Torsional levels of pyrimidine-2-carbaldehyde

Let φ be the N–C–C–O dihedral angle of pyrimidine-2-carbaldehyde (SMILES O=Cc1ncccn1). In cm⁻¹, on 2π-periodic functions,

H = −(d/dφ)F(d/dφ) + V, F = 1.85 + 0.12 cos 2φ,
V = 838 − 885 cos 2φ + 47 cos 4φ.

V was fitted to MP2/def2-TZVP energies along a relaxed scan (rms error 2 cm⁻¹), and F to the inverse reduced moment of inertia; the rounded numbers define H. Let E₀ < E₁ < … be the levels whose states are even in φ and have period π. Bound the ground level E₀ and the spacings above it, and find what they prove about the shape of pyrimidine-2-carbaldehyde. All claims are about this model, not about experiment.

Bounds, including derived ones, the tabulated min U and any figure marked "at least" or "at most", are rounded outwards (lower ones down, upper ones up). Percentages come from the printed numbers.

Between 0° and 90°, V peaks at 90° (1770.0). The well at 0° has V = 0.000 and V″ = 2788.00, so its harmonic quantum is √(2·1.97000·2788.00) = 104.808 and its harmonic ground level 52.404.

For any S(φ), Barta's inequality with exp S gives E₀ ≥ min U, where U = V − (FS′)′ − FS′². A cosine series S makes U a polynomial in cos 2φ, whose minimum is checked by Sturm's theorem.

S = 6.5 cos 2φ gives U ≈ 681.67 − 841.97 cos 2φ + 206.44 cos 4φ + 5.07 cos 6φ, with the minimum 50.76 at 7°.

S = 8.9182 cos 2φ − 0.5777 cos 4φ gives a U with the minima 52.0663 at 0° and 52.0676 at 13°.

S = 9.94614 cos 2φ − 0.99129 cos 4φ + 0.07029 cos 6φ gives a U with the minima 52.11407 at 6° and 52.11435 at 18°.

cosines in S | best min U found | distance to the upper bound 52.117131, relative to the zero-point energy 52.1 | time
1 | 50.7 | 2.7% | 70 ms
2 | 52.066 | 0.098% | 100 ms
3 | 52.1140 | 0.0060% | 200 ms
4 | 52.11688 | 0.00048% | 200 ms

Excited levels need another argument. Keep cos mφ for even m ≤ M. Within the omitted waves H ≥ 1.73m², and only the first 2 of them couple back, so a finite matrix bounds every level from below. That floor passes E₁ only from m ≈ √(259.5/1.73) = 12.2. The upper ends are Ritz values, and the results after this table use M = 30.

M | E₀ | E₁ | time
6 | [−126, 71] | [102, 513] | 4 ms
12 | [49.9, 52.4] | [102, 273] | 5 ms
18 | [52.11689, 52.11728] | [259.34, 259.54] | 8 ms
24 | [52.117130, 52.117131] | [259.489342, 259.489352] | 7 ms
30 | [52.117130, 52.117131] | [259.489347, 259.489348] | 9 ms

In this table Barta's bound with 4 cosines is passed at M = 18. The lowest harmonic level, 52.404, is too high by at least 0.28.

With E₁ in [259.489347, 259.489348], the spacing E₁ − E₀ is 207.37 to 207.38. The same truncation works in the other sectors, where the bounds are subtracted before rounding. Among sin mφ with even m, the lowest level is 104.09 to 104.10 above E₀. Among cos mφ with odd m, the lowest level is at most 5×10⁻¹⁰ above E₀. Among sin mφ with odd m, the lowest level is 104.09 to 104.10 above E₀. E₀ is about 1717.9 below the lowest peak, at 90°.

Gaps and ratios use the printed bounds unless stated. Intermediate decimals and uncertified values are each rounded from full precision.